Bounds on the addition energy of a seven-site cluster with nine bonds in the extended Hubbard model

The seven sites have one orbital each, and the nine bonds are 1–2–3–4–5, 1–5, 1–6, 1–7, 3–7 and 4–6. The Hamiltonian is H = −t Σ hᵢⱼ + U Σ nᵢ↑nᵢ↓ + V Σ (nᵢ − 1)(nⱼ − 1), where hᵢⱼ = Σσ (c†ᵢσ cⱼσ + h.c.) hops along a bond. Here t = 1, U = 2 and V = 1 on the bonds, so energies are in units of t.

E(N) is the lowest energy of this finite lattice model with N electrons and any spin. We bound Δ = E(7) + E(5) − 2E(6).

Bounds are rounded outwards (lower ones down, upper ones up). Differences and percentages come from the printed numbers.

The one-electron levels are −2.6813, −1, −0.6421, 0 (twice), 2 and 2.3234, so six free electrons close a shell below a gap of 0.6421. The interaction alone is least for occupations such as 2021000, 2112000 and 2112001, with 5, 6 and 7 electrons.

energy | N = 5 | N = 6 | N = 7 | second difference
free electrons | −8.0047 | −8.6468 | −8.6468 | 0.6421
least interaction energy | −2 | −1 | 0 | 0
best determinant found (upper bounds) | −7.552 | −7.790 | −6.627 | 1.401
Lanczos vector (upper bounds) | −7.645 | −7.995 | −6.861 | 1.484

The Lanczos vectors have spins 1/2, 0 and 1/2. To prove Δ > 0, lower bounds on E(5) and E(7) must add up to more than 2×(−7.995) = −15.990. For each N we minimize ⟨H⟩ over moments for which ⟨A†B⟩ is a positive semidefinite matrix and ⟨A†(Σnᵢ − N)⟩ = 0, averaging over the eight permutations of the sites that preserve H, and verify the dual solution in interval arithmetic. For N = 5 and 7 every multiplet has a member with total Sᶻ = ½, so that is fixed too. Rung 0 draws A and B from 1, cᵢσ, nᵢ, nᵢ↑nᵢ↓, cᵢ↑cᵢ↓ and the spins Sᵢ, and each later rung adds a family, all together with adjoints, spin-rotated images and i ↔ j.

rung | added | most moments | seconds | E(5) ≥ | E(6) ≥ | E(7) ≥ | Δ ≥ | Δ ≤
0 | – | 91 | 0.2 | −9.202 | −9.792 | −8.880 | −2.092 | 5.078
1 | nᵢ↓cᵢ↑ on the 7 sites | 127 | 0.1 | −9.075 | −9.552 | −8.640 | −1.725 | 4.598
2 | c†c and cc on all 21 pairs (the D, Q and G conditions) | 458 | 1.7 | −7.668 | −8.035 | −7.009 | 1.313 | 1.564
3 | Sᶻᵢcⱼ↑ + S⁻ᵢcⱼ↓ on the 9 bonds | 550 | 2.1 | −7.668 | −8.035 | −7.009 | 1.313 | 1.564
4 | nᵢcⱼ↑ on the 9 bonds | 718 | 2.8 | −7.661 | −8.030 | −6.980 | 1.349 | 1.554
5 | c†ⱼ↓cᵢ↑cᵢ↓ on the 9 bonds | 929 | 3.9 | −7.660 | −8.026 | −6.975 | 1.355 | 1.546
6 | Sᶻᵢcₖ↑ + S⁻ᵢcₖ↓ on the 12 pairs i, k two bonds apart | 1275 | 8.2 | −7.655 | −8.017 | −6.956 | 1.379 | 1.528

Rung 2 is the first to prove Δ > 0. By the last, six electrons are favoured over both 5 and 7 for every chemical potential between −7.995 + 7.655 = −0.340 and −6.956 + 7.995 = 1.039. From rung 2 on, the interaction provably widens the free gap of 0.6421. The last brackets on the three energies are 0.010, 0.022 and 0.095 wide, which makes that on Δ 0.149 wide, or 10% of the trial states' |Δ|.

Rung 6 gives these bounds when it is told less about the sector.

rung 6 with | E(5) ≥ | E(6) ≥ | E(7) ≥ | Δ ≥ | Δ ≤
no condition on Sᶻ | −7.671 | −8.017 | −6.999 | 1.320 | 1.528
only ⟨Σnᵢ⟩ = N | −7.684 | −8.029 | −7.080 | 1.226 | 1.552

These are some of the last rung's uncertified moments, with the symmetry-averaged trial states' in brackets.

moment | N = 5 | N = 6 | N = 7
⟨n₁⟩ | 1.536 (1.544) | 1.504 (1.514) | 1.328 (1.358)
⟨n₂⟩ | 0.296 (0.293) | 0.490 (0.484) | 0.810 (0.792)
⟨n₃⟩ | 1.140 (1.143) | 1.269 (1.276) | 1.215 (1.236)
Σ⟨nᵢ↑nᵢ↓⟩ | 1.226 (1.239) | 1.472 (1.488) | 1.526 (1.592)

Around other electron numbers, rung 6 gives:

N | E(N) ≥ | E(N) ≤ | Δ ≥ | trial Δ | Δ ≤
2 | −1.580 | −1.579 | – | – | –
3 | −4.556 | −4.555 | 0.785 | 0.790 | 0.792
4 | −6.745 | −6.741 | 1.271 | 1.282 | 1.290
5 | −7.655 | −7.645 | 0.528 | 0.554 | 0.574
6 | −8.017 | −7.995 | 1.379 | 1.484 | 1.528
7 | −6.956 | −6.861 | −0.009 | 0.050 | 0.240
8 | −5.714 | −5.677 | 0.478 | 0.586 | 0.660
9 | −3.920 | −3.907 | 0.263 | 0.306 | 0.332
10 | −1.837 | −1.831 | – | – | –